Rotational levels of ⁷Li¹⁹⁷Au up to J = 80

For the ¹Σ⁺ state of ⁷Li¹⁹⁷Au, let ρ = r/(2.274 Å) > 0 be the scaled bond length and z = 1 − 1/ρ. At rotational quantum number J, in cm⁻¹,

H_J = 0.4812(−d²/dρ² + J(J + 1)/ρ²) + V, V = 115400z² − 64000z³ − 65000z⁴ − 20000z⁵ + 770000z⁶.

The constant B = 0.4812 belongs to the reduced mass 6.7747 u. V was fitted to CCSD(T)/def2-TZVPP energies from 1.92 to 2.90 Å (rms error 1 cm⁻¹ about its unrounded minimum) and made to keep a single well outside that range; the rounded numbers define H_J.

Bound the lowest eigenvalue E(J) for J ≤ 80, and the rotational constant B₀ = 0.4812⟨1/ρ²⟩ of the J = 0 state. All claims are about this model, not about experiment.

Bounds, including the coefficients of linear ones, the range of B₀'s percentage change and any figure marked "at least", are rounded outwards (lower ones down, upper ones up). Gaps and percentages come from the printed numbers.

By Sturm's theorem V ≥ 95600z² for all z < 1. The right side is Kratzer's potential, 95600/ρ² − 191200/ρ + 95600. Its 1/ρ² term joins the centrifugal one, leaving a Coulomb problem at any J. With g = 95600/0.4812 = 198669.992 and n = ½ + √(g + (J + ½)²),

E(J) ≥ 95600·(1 − g/n²).

At J = 0, n = 446.224401 and E ≥ 214.2; at J = 80, n = 453.435141 and E ≥ 3223.8. The curve 95000z², also under V and with its own g = 197423.109, gives a lower bound β on the next level when n is raised by 1.

Trial functions ρ^p exp(−bρ) have rational moments. For J = 0 take p = 489.4 and b = 488, so that (978.8 − k)⟨zᵏ⁺¹⟩ = (2.8 − 2k)⟨zᵏ⟩ + k⟨zᵏ⁻¹⟩ and ⟨z⟩ = 0.00286, ⟨z²⟩ = 0.001025045, ⟨z³⟩ = 4.598×10⁻⁶, ⟨z⁴⟩ = 3.136×10⁻⁶, ⟨z⁵⟩ = 2.14×10⁻⁹ and ⟨z⁶⟩ = 1.61×10⁻⁸. The kinetic energy is 0.4812·488²/977.8 = 117.1967 and ⟨V⟩ = 118.2901 − 0.2943 − 0.2039 − 4×10⁻⁵ + 0.0124. The sum ε, rounded up below, is an upper bound, and with the variance σ² Temple's lower bound is ε − σ²/(β − ε).

J | Kratzer's bound | p | b | ε | σ² | β | Temple's bound
0 | 214.2 | 489.4 | 488 | 235.002 | 26.3 | 638.3 | 234.935
20 | 415.2 | 489.3 | 487 | 435.790 | 26.4 | 837.9 | 435.724
40 | 994.3 | 487.75 | 483 | 1015.038 | 27.0 | 1413.1 | 1014.969
60 | 1937.7 | 486.8 | 478 | 1961.139 | 27.0 | 2350.1 | 1961.068
80 | 3223.8 | 484.45 | 470 | 3255.148 | 27.3 | 3627.2 | 3255.074

At J = 80 the gap between the bounds, relative to the rotational energy 3020, is 1.0% with Kratzer's curve (200 ms) and 0.0025% with Temple's (70 ms, given β). Mixing in the powers ρ^(p−2) to ρ^(p+2) gives [3255.127083, 3255.127103], or 6.6×10⁻⁷% (5 ms, given β, p and b), and with ρ^(p−4) to ρ^(p+4) the gap is 3.3×10⁻⁸% (8 ms). Those nine functions give 234.982293 ≤ E(0) ≤ 234.982294, 435.770700 ≤ E(20) ≤ 435.770701, 1015.018149 ≤ E(40) ≤ 1015.018150, 1961.118070 ≤ E(60) ≤ 1961.118071 and 3255.127099 ≤ E(80) ≤ 3255.127100.

H_J is linear in λ = J(J + 1), so E is a minimum of linear functions and concave in λ. It lies above the chord from λ = 0 to 6480, and below the line given by the J = 0 trial function, whose ⟨1/ρ²⟩ is 976²/(978.8·977.8). For all 81 values of J at once,

234.982 + 0.466071λ ≤ E(J) ≤ 235.002 + 0.478941λ.

At J = 40 (λ = 1640) this reads 999.33844 ≤ E ≤ 1020.46524. The chord loses 16 there, against 21 for Kratzer's curve.

B₀ is the slope at λ = 0, so it lies between the slopes of the chords on either side. The operator is just as well defined for the unphysical λ = ±¼. Thirteen functions give E ≥ 234.86256608 at λ = −¼, E ≤ 234.98229341 at 0 and E ≥ 235.10202048 at ¼, so 0.4789082 ≤ B₀ ≤ 0.4789094. Zero-point motion thus changes the rotational constant of ⁷Li¹⁹⁷Au by −0.4763% to −0.4760%. Dunham's first-order estimate, with ω = 2√(0.4812·115400) and a₁ = −64000/115400 − 2, is B + 3B²(1 + a₁)/ω = 0.47890864, not excluded.

Concavity also makes the rigid rotor E(0) + B₀λ an upper bound. Its certified excess, beside the usual centrifugal estimate (0.4812²/115400)λ², is:

J | excess | estimate
20 | [0.35303, 0.35355] | 0.353952
40 | [5.3735, 5.3756] | 5.3968
60 | [26.6682, 26.6727] | 26.879
80 | [83.1803, 83.1882] | 84.25

At J = 80 the estimate is too high by at least 1.0.

Gaps and ratios use the printed bounds unless stated. Intermediate decimals and uncertified values are each rounded from full precision.